Is there a complete gap above band 3 of a hexagonal lattice with plane group p31m?

An atom in the infinite continuum has H = −∇² + V with

V = −1.5 [sin(2x − y) − sin(x − 2y) − sin(x + y)] − 1.5 [cos 2x + cos 2y + cos(2x − 2y)] + 1.5 [sin(3x − 2y) + sin(3x − y) − sin(2x − 3y) − sin(2x + y) − sin(x − 3y) − sin(x + 2y)].

The coordinates are the phases bᵢ·r of the cell's reciprocal basis, so ∇² = ∂x² + ∂x∂y + ∂y², with energies in units of ħ²b₁²/2m. Reciprocal vectors G = (h, j) have integer entries, and |G|² = h² + hj + j². Bound Δ = min E₄(k) − max E₃(k), over the whole Brillouin zone of the primitive cell.

Bounds are rounded outwards (lower ones down, upper ones up), and squared distances are rounded up. Percentages and bounds on Δ come from the printed numbers, unless marked “before rounding” or “by slope”.

Term by term V ≥ −(1.5×3 + 1.5×3 + 1.5×6) = −18, and subdividing the cell proves V ≥ v = −9.91. Treated as separate oscillators (uncertified), the wells give Δ ≈ 2.9.

well at (in units of π) | per primitive cell | V | curvatures κ | quanta √(2κ) | lowest level
(0, 1.16) | 3 | −9.90 | 12.7, 36.4 | 5.04, 8.53 | −3.12
(0, 0) | 1 | −4.50 | 9.00, 9.00 | 4.24, 4.24 | −0.26
(0, 0.30) | 3 | −3.93 | 4.24, 25.9 | 2.91, 7.20 | 1.13

Symmetry and time reversal leave 1/12 of the zone, a triangle with corners Γ = (0, 0), M = (1/2, 0) and K = (1/3, 1/3), where |k|² ≤ 1/3. Plane waves up to a cutoff give upper bounds. On the rest H(k) ≥ d(G) = (|G| − |k|max)² − 9.91. If every d exceeds −1, subtracting Σ V|G⟩⟨G|V/(d + 1) over them (Schur) gives a lower matrix, whose levels below −1 are lower bounds at every k. Where a coarse search puts the edges, the two matrices give:

G² up to | waves | least d | E₃ at Γ | E₄ at K
3 | 13 | (√4 − 0.577)² − 9.91 ≈ −7.9 | ≤ −1.54, no lower bound | ≤ 0.08, no lower bound
4 | 19 | (√7 − 0.577)² − 9.91 ≈ −5.6 | ≤ −2.33, no lower bound | ≤ −0.55, no lower bound
13 | 55 | (√16 − 0.577)² − 9.91 ≈ 1.8 | [−4.13, −3.62] | [−1.19, −1.01]
27 | 97 | (√28 − 0.577)² − 9.91 ≈ 12.3 | [−3.808, −3.773] | [−1.0567, −1.0497]
49 | 187 | (√52 − 0.577)² − 9.91 ≈ 34.1 | [−3.78929, −3.78908] | [−1.05354, −1.05350]

With 187 waves, the symmetry points and corners show that Δ ≤ −1.05 + 3.79 = 2.74:

k | levels for V = 0 | lower bands, roughly | E₃ | E₄
Γ | 0, 1 (×6) | −3.8, −3.8 | [−3.79, −3.78] | [−1.06, −1.05]
M | 1/4 (×2), 3/4 (×2) | −3.8, −3.8 | [−3.79, −3.78] | [−1.06, −1.05]
K | 1/3 (×3), 4/3 (×3) | −3.8, −3.8 | [−3.79, −3.78] | [−1.06, −1.05]

In between, use that H(k) − |k|² is affine in k. Cut the domain into six cells and freeze the three lowest states of each centre. Their top Ritz value is at least E₃ and convex in k, so the corners prove E₃ ≤ −3.76, as the two worst cells each keep the better bound that the same test gave on a larger cell, from which they were cut:

corners | top Ritz value there | bound kept from a larger cell
Γ, (1/4, 0), (1/12, 1/12) | −3.77, −3.77, −3.78 | –
(1/12, 1/12), (1/4, 0), (1/6, 1/6) | −3.78, −3.78, −3.78 | –
(1/6, 1/6), (1/3, 1/12), K | −3.77, −3.77, −3.75 | −3.76 on (1/6, 1/6), M, K
(1/4, 0), (1/3, 1/12), (1/6, 1/6) | −3.78, −3.78, −3.78 | –
(1/4, 0), M, (1/3, 1/12) | −3.77, −3.77, −3.78 | –
(1/3, 1/12), M, K | −3.77, −3.77, −3.75 | −3.76 on (1/6, 1/6), M, K

For E₄, cut the domain afresh, and in each cell add to the lower matrix a large multiple of the projector on the centre's three lowest states. That has rank three, so the least eigenvalue μ is still at most E₄. For any point c, μ − |k − c|² is concave in k, so its least value at the corners bounds the whole cell. With rounded entries this gives E₄ ≥ −1.09:

corners | μ there | c | squared distance to c | least difference
Γ, (1/4, 0), (1/6, 1/6) | −1.06, −1.06, −1.06 | (0.08, 0.08) | 0.02, 0.03, 0.03 | −1.09
(1/6, 1/6), (1/3, 1/12), (1/4, 1/4) | −1.06, −1.06, −1.06 | (0.25, 0.17) | 0.01, 0.01, 0.01 | −1.07
(1/4, 0), M, (1/6, 1/6) | −1.06, −1.06, −1.06 | (0.33, 0.08) | 0.02, 0.03, 0.03 | −1.09
(1/4, 1/4), (1/3, 1/12), K | −1.06, −1.06, −1.06 | (0.33, 0.21) | 0.01, 0.02, 0.02 | −1.08
(1/3, 1/12), (5/12, 1/6), K | −1.06, −1.06, −1.06 | (0.33, 0.21) | 0.02, 0.01, 0.02 | −1.08
(1/3, 1/12), M, (5/12, 1/6) | −1.06, −1.06, −1.06 | (0.42, 0.08) | 0.01, 0.01, 0.01 | −1.07

Conversely, E₃ ≥ −3.78929 at Γ and E₄ ≤ −1.05350 at K, so Δ ≤ 2.73579. The slack is the distance to that, as a share of its size. Now bisect the worst cell repeatedly, each half keeping its parent's bound if that is better. Here the corner values and distances aren't rounded. For comparison, the last column uses only that √(E + 9.91) has slope at most 1 in k, with at least as many cells.

cells | max E₃ ≤ | min E₄ ≥ | Δ ≥ | slack | time | Δ ≥, by slope
1 + 1 | −3.66 | −1.14 | 2.52 | 7.9% | 75 ms | −1.05
6 + 6 | −3.760 | −1.074 | 2.686 | 1.8% | 0.6 s | 0.91
24 + 24 | −3.781 | −1.059 | 2.722 | 0.50% | 2.2 s | 1.82
100 + 100 | −3.7875 | −1.0544 | 2.7331 | 0.098% | 8.7 s | 2.28
400 + 400 | −3.78889 | −1.05356 | 2.73533 | 0.017% | 32 s | 2.50

So 2.73533 ≤ Δ ≤ 2.73579, and the gap is complete. Before rounding, the cutoff's uncertainty in the two levels behind the upper bound makes up 51% of this interval. The cells that could still hold the edges are too spread out to locate them. The oscillator estimate is about 1.1 times the gap.

The same proof at other depths gives:

V scaled by | max E₃ | min E₄ | Δ
0.25 | [0.31, 0.32] | [0.61, 0.62] | [0.29, 0.31]
0.5 | [−0.83, −0.82] | [0.09, 0.10] | [0.91, 0.93]
0.75 | [−2.23, −2.22] | [−0.45, −0.44] | [1.77, 1.79]
1 | [−3.78929, −3.78889] | [−1.05356, −1.05350] | [2.73533, 2.73579]